Consistent marginals for the spin-1 XXZ two-leg ladder

Each cell n ∈ ℤ has spins aₙ and bₙ of length 1 (ħ = 1), and

H = Σₙ [−(aˣₙaˣₙ₊₁ + aʸₙaʸₙ₊₁) − (bˣₙbˣₙ₊₁ + bʸₙbʸₙ₊₁) − 1.5 (aᶻₙaᶻₙ₊₁ + bᶻₙbᶻₙ₊₁) + 0.25 (aˣₙbˣₙ + aʸₙbʸₙ) + 0.375 aᶻₙbᶻₙ].

Bound the ground-state energy per cell, e, by requiring a cluster's density matrix to look translation invariant.

Gaps and percentages come from the printed, rounded numbers.

On the consecutive sites a₁, b₁, a₂, b₂, a₃ (written a₁…a₃), sharing each term equally among its copies gives

K = −(1/2) (aˣ₁aˣ₂ + aʸ₁aʸ₂ + aˣ₂aˣ₃ + aʸ₂aʸ₃) − (bˣ₁bˣ₂ + bʸ₁bʸ₂) − (3/4) (aᶻ₁aᶻ₂ + aᶻ₂aᶻ₃) − (3/2) bᶻ₁bᶻ₂ + (1/8) (aˣ₁bˣ₁ + aʸ₁bʸ₁ + aˣ₂bˣ₂ + aʸ₂bʸ₂) + (3/16) (aᶻ₁bᶻ₁ + aᶻ₂bᶻ₂),

whose translates add up to H. The lowest sectors of K begin at −2.973 for total Sᶻ = 0 (51 states), −3.39139 for ±1 (45) and −2.719 for ±2 (30). So e ≥ −3.39139 (bounds are verified and rounded outwards). Averaged over translations, the true state has the same reduced density matrix (marginal) on a₁b₁a₂ and a₂b₂a₃, and minimizing ⟨K⟩ under that condition raises the bound to −3.38852. To see what matters, each row below requires one more operator to have the same mean on all its copies in the cluster. Each was picked for its gain and simplicity, from up to 13 tried at that step. Any last rows that gained almost nothing are left out.

operator | copies' means in the previous optimal density matrix | e ≥ | part of the full gain so far
aᶻₙaᶻₙ₊₁ | 0.989, 0.995 | −3.38892 | 86%

The multipliers of these conditions add terms that cancel between translates. Rounded, they give the certificate

K′ = −0.5 (aˣ₁aˣ₂ + aʸ₁aʸ₂) − 0.5 (aˣ₂aˣ₃ + aʸ₂aʸ₃) − (bˣ₁bˣ₂ + bʸ₁bʸ₂) − 1.3 aᶻ₁aᶻ₂ − 0.2 aᶻ₂aᶻ₃ − 1.5 bᶻ₁bᶻ₂ + 0.125 (aˣ₁bˣ₁ + aʸ₁bʸ₁) + 0.125 (aˣ₂bˣ₂ + aʸ₂bʸ₂) + 0.1875 aᶻ₁bᶻ₁ + 0.1875 aᶻ₂bᶻ₂.

The lowest sectors of K′ begin at −3.359 for total Sᶻ = 0, −3.38900 for ±1 and −2.714 for ±2. So e ≥ −3.38900. The last row's −3.38892 uses the multipliers before rounding, and the full −3.38852 uses all the conditions, in separate certificates.

On a₁…b₃, equal shares give −3.38964, and equal marginals on a₁…b₂ and a₂…b₃ give −3.38837.

operator | copies' means in the previous optimal density matrix | e ≥ | part of the full gain so far
aˣₙbˣₙ + aʸₙbʸₙ | −0.133, −0.086, −0.133 | −3.38873 | 72%

Rounded, the multipliers of these conditions give

K″ = −0.5 (aˣ₁aˣ₂ + aʸ₁aʸ₂) − 0.5 (aˣ₂aˣ₃ + aʸ₂aʸ₃) − 0.5 (bˣ₁bˣ₂ + bʸ₁bʸ₂) − 0.5 (bˣ₂bˣ₃ + bʸ₂bʸ₃) − 0.75 aᶻ₁aᶻ₂ − 0.75 aᶻ₂aᶻ₃ − 0.75 bᶻ₁bᶻ₂ − 0.75 bᶻ₂bᶻ₃ + 0.0625 (aˣ₁bˣ₁ + aʸ₁bʸ₁) + 0.125 (aˣ₂bˣ₂ + aʸ₂bʸ₂) + 0.0625 (aˣ₃bˣ₃ + aʸ₃bʸ₃) + 0.09375 aᶻ₁bᶻ₁ + 0.1875 aᶻ₂bᶻ₂ + 0.09375 aᶻ₃bᶻ₃.

The lowest sectors of K″ begin at −3.388672 for total Sᶻ = 0, −2.954 for ±1 and −2.636 for ±2. So e ≥ −3.38868. This beats the last row, because rounding has also made the shares of aᶻₙbᶻₙ unequal. The full −3.38837 uses all the conditions, in a separate certificate.

Matrix-product states of bond dimension χ give e ≤ −3.3861 (χ = 2) and −3.3873 (χ = 4 to 32). The best product state found has −3.3750, so the correlation energy is about 0.0123. The table's three lower bounds impose no condition, equal means for the terms of H, and equal marginals. The gap from the third to −3.3873 is given relative to the correlation energy.

best cluster tried of each length | states | no condition | terms of H | marginals | gap | time
a₁…b₂ | 81 | −3.3910 | −3.3910 | −3.3910 | 30% | 0.4 s
a₁…a₃ | 243 | −3.39139 | −3.3888 | −3.38852 | 9.9% | 0.2 s
a₁…b₃ | 729 | −3.38964 | −3.38837 | −3.38837 | 8.7% | 1 s

Hence −3.38837 ≤ e ≤ −3.3873. The lower bound comes from the marginals on a₁…b₃, by a separate certificate that is not printed. On a₁…b₃, operators outside H add nothing to the digits of −3.38837.

uncertified mean | optimum on 5 spins | on 6 | trial state
aˣₙaˣₙ₊₁ + aʸₙaʸₙ₊₁ | 0.006 | 0.006 | 0.004
bˣₙbˣₙ₊₁ + bʸₙbʸₙ₊₁ | 0.007 | 0.006 | 0.004
aᶻₙaᶻₙ₊₁ | 0.992 | 0.992 | 0.994
bᶻₙbᶻₙ₊₁ | 0.991 | 0.992 | 0.994
aˣₙbˣₙ + aʸₙbʸₙ | −0.108 | −0.107 | −0.099
aᶻₙbᶻₙ | −0.995 | −0.995 | −0.996

The optimum has entropy 1.03 bits on a₁…a₃ but 1.05 on a₁b₁a₂, a drop that no translation-invariant state can have. On a₁…b₃ the drop is 1.0 bits.

With coefficient g on O = aᶻₙbᶻₙ, equal marginals within a₁…b₃ and freshly optimized trial states with χ ≤ 16 give:

g | e ≥ | e ≤ | product state | gap | ⟨O⟩ at the optimum | in the trial state
0.1875 | −3.2019 | −3.2006 | −3.1875 | 9.9% | −0.994 | −0.996
0.375 | −3.38837 | −3.3873 | −3.3750 | 8.7% | −0.995 | −0.996
0.5625 | −3.57503 | −3.57423 | −3.56250 | 6.8% | −0.996 | −0.997
0.75 | −3.76183 | −3.76118 | −3.75000 | 5.8% | −0.997 | −0.997
1.125 | −4.13571 | −4.13526 | −4.12500 | 4.4% | −0.997 | −0.998